Sturmian bounds for H₁₀⁹⁺ as a piece of the honeycomb lattice

Nuclei 1–10, each of charge 1, are fixed in the xy plane at (0,0), (0,6), (2,0), (2,2), (2,4), (2,6), (3,1), (3,3), (3,5) and (5,3), with x in units of 0.25 and y in units of 0.25√3. An electron in ℝ³, at distances r₁, …, r₁₀ from them, has H = −½Δ − 1/r₁ − … − 1/r₁₀ in atomic units. We enclose its ground energy E.

Bounds are rounded outwards (lower ones down, upper ones up), and the ratios Mv/v up for E's lower bound and down for its upper one. Gaps and percentages of −E come from the printed bounds.

The point group C₂v makes the sites within {1,2}, {3,6}, {4,5} and {7,9} equivalent. The table gives the distances Rᵢⱼ, the potential of the other charges Zⱼ, and ⟨H⟩ (rounded up) in each nucleus's own 1s orbital. Distances, overlaps and matrices are shown rounded, but used unrounded.
site | to 1,2 | to 3,6 | to 4,5 | to 7,9 | to 8 | to 10 | Σ Zⱼ/Rᵢⱼ | 1s energy
1 | 2.60 | 0.5, 2.65 | 1, 1.80 | 0.866, 2.29 | 1.5 | 1.80 | 7.13 | −5.67
3 | 0.5, 2.65 | 2.60 | 0.866, 1.73 | 0.5, 2.18 | 1.32 | 1.5 | 8.38 | −5.99
4 | 1, 1.80 | 0.866, 1.73 | 0.866 | 0.5, 1.32 | 0.5 | 0.866 | 10.4 | −7.01
7 | 0.866, 2.29 | 0.5, 2.18 | 0.5, 1.32 | 1.73 | 0.866 | 1 | 9.54 | −6.59
8 | 1.5 (×2) | 1.32 (×2) | 0.5 (×2) | 0.866 (×2) | – | 0.5 | 11.2 | −7.16
10 | 1.80 (×2) | 1.5 (×2) | 0.866 (×2) | 1 (×2) | 0.5 | – | 8.75 | −6.59
Site 8 gives E ≤ −7.16, and merging all 10 units of charge gives E ≥ −50.

In the inner product of −½Δ + k²/2, k/rᵢ = Σₙ Pᵢₙ/n, where Pᵢₙ projects on the n² Sturmians of shell n about site i (hydrogen orbitals, all with exponent k). So H ≥ −k²/2 exactly when K = Σ ZᵢPᵢₙ/n is at most k (Birman–Schwinger). Past shell N, replacing 1/n by 1/(N+1) raises K and gives a lower bound on E, while replacing it by 0 gives an upper bound. As Σₙ Pᵢₙ = 1, either leaves a finite matrix.

For N = 1, K ≤ 5 + ½Σ ZᵢPᵢ₁, and that sum's nonzero eigenvalues are those of Mᵢⱼ = S(Rᵢⱼ)Zⱼ, with the overlap S(R) = (1+kR)e^(−kR). For a positive v, the top one lies between the least and greatest (Mv)ᵢ/vᵢ (Collatz–Wielandt). At k = 5.8, S(0.5) = 0.215, S(0.866) = 0.040, S(1) = 0.021, S(1.32) = 0.0040, S(1.5) = 0.0016 and the rest are under 0.0005. Here are M, with its columns summed over equivalent sites, and a v:
M | 1,2 | 3,6 | 4,5 | 7,9 | 8 | 10 | v | Mv/v
1 | 1.000 | 0.215 | 0.021 | 0.040 | 0.002 | <0.001 | 2 | 1.460
3 | 0.215 | 1.000 | 0.040 | 0.215 | 0.004 | 0.002 | 3 | 1.507
4 | 0.021 | 0.040 | 1.040 | 0.219 | 0.215 | 0.040 | 5 | 1.537
7 | 0.040 | 0.215 | 0.219 | 1.000 | 0.040 | 0.021 | 4 | 1.535
8 | 0.003 | 0.008 | 0.429 | 0.079 | 1 | 0.215 | 6 | 1.559
10 | 0.001 | 0.003 | 0.079 | 0.041 | 0.215 | 1 | 4 | 1.465
So K ≤ 5 + 1.559/2 ≤ 5.8, and E ≥ −16.82.
For the upper bound, K ≥ Σ ZᵢPᵢ₁. At k = 2.9, S(0.5) = 0.575, S(0.866) = 0.285, S(1) = 0.215, S(1.32) = 0.104, S(1.5) = 0.069, S(1.73) = 0.040, S(1.80) = 0.033, S(2.18) = 0.013, S(2.29) = 0.0099, S(2.60) = 0.0046 and S(2.65) = 0.0040. Here are M, with its columns summed over equivalent sites, and a v:
M | 1,2 | 3,6 | 4,5 | 7,9 | 8 | 10 | v | Mv/v
1 | 1.005 | 0.579 | 0.248 | 0.295 | 0.069 | 0.033 | 3 | 2.980
3 | 0.579 | 1.005 | 0.325 | 0.588 | 0.104 | 0.069 | 4 | 2.929
4 | 0.248 | 0.325 | 1.285 | 0.679 | 0.575 | 0.285 | 6 | 3.099
7 | 0.295 | 0.588 | 0.679 | 1.040 | 0.285 | 0.215 | 5 | 3.115
8 | 0.138 | 0.209 | 1.149 | 0.570 | 1 | 0.575 | 7 | 2.981
10 | 0.067 | 0.138 | 0.570 | 0.429 | 0.575 | 1 | 5 | 3.068
So K reaches 2.929 ≥ 2.9, and E ≤ −4.205.

More shells, with k tuned, give these bounds in interval arithmetic. Only functions invariant under C₂v are needed, as the ground state is positive.
N | functions | tail 10/(N+1) | lower | upper | gap/(−E) | time
1 | 6 | 5 | −16.7 | −4.4 | 124% | 30 ms
2 | 22 | 10/3 | −11.6 | −6.6 | 51% | 20 ms
3 | 54 | 5/2 | −10.4 | −8.2 | 22% | 20 ms
4 | 106 | 2 | −10.06 | −9.12 | 9.5% | 30 ms
6 | 292 | 10/7 | −9.93 | −9.78 | 1.5% | 80 ms
8 | 620 | 10/9 | −9.910 | −9.871 | 0.39% | 0.3 s
12 | 1862 | 10/13 | −9.9029 | −9.8946 | 0.084% | 3.1 s
From N = 8 to 12 the gap falls like N^−3.8. The upper bound passes site 8's −7.16 by N = 3. An uncertified Ritz calculation in 466 Gaussians gives −9.8998.

A cut only misprices the weight beyond it. Here, uncertified, are the N = 12 trial state's weights ⟨Pᵢₙ⟩ in percent, the Gaussians' ⟨1/rᵢ⟩ = −∂E/∂Zᵢ, and the same derivative of the N = 2 lower bound.
site | n=1 | 2 | 3 | 4 | 5 | 6 | n>6 | ⟨1/rᵢ⟩ | at N=2
1 | 1.4 | 7.1 | 18.5 | 27.4 | 23.8 | 12.4 | 9.4 | 0.729 | 1.29
3 | 3.5 | 12.1 | 23.1 | 27.0 | 19.2 | 8.4 | 6.7 | 0.846 | 1.41
4 | 32.5 | 38.3 | 21.2 | 5.4 | 1.6 | 0.4 | 0.6 | 1.70 | 2.09
7 | 14.0 | 27.8 | 29.7 | 17.8 | 6.5 | 2.2 | 2.0 | 1.24 | 1.71
8 | 49.5 | 37.2 | 10.3 | 2.0 | 0.6 | 0.1 | 0.3 | 2.03 | 2.49
10 | 18.4 | 41.7 | 30.6 | 6.4 | 1.8 | 0.5 | 0.6 | 1.45 | 1.78
So ⟨−½Δ⟩ ≈ −9.900 + 2×0.729 + 2×0.846 + 2×1.70 + 2×1.24 + 2.03 + 1.45 ≈ 2.6. Cutting only some sites from 8 shells to 2 drops the lower bound from −9.910 to −10.50 for {1,2} (6.0% of −E), −10.38 for {3,6} (4.8%), −10.11 for {7,9} (2.0%), −9.968 for {4,5} (0.59%), −9.942 for {10} (0.32%) and −9.921 for {8} (0.11%).

Taking one nucleus away, with the others fixed, releases its repulsion less the rise in E:
removed | N | new E | repulsion lost | net energy released
1 | 8 | [−9.221, −9.192] | [7.1300, 7.1301] | [6.419, 6.457]
3 | 8 | [−9.139, −9.108] | [8.3763, 8.3764] | [7.581, 7.621]
4 | 8 | [−8.464, −8.423] | [10.3520, 10.3521] | [8.872, 8.922]
7 | 8 | [−8.846, −8.809] | [9.5379, 9.5380] | [8.444, 8.490]
8 | 10 | [−8.120, −8.102] | [11.1545, 11.1546] | [9.353, 9.380]
10 | 10 | [−8.587, −8.569] | [8.7521, 8.7522] | [7.418, 7.445]
Losing nucleus 8 provably releases most among these.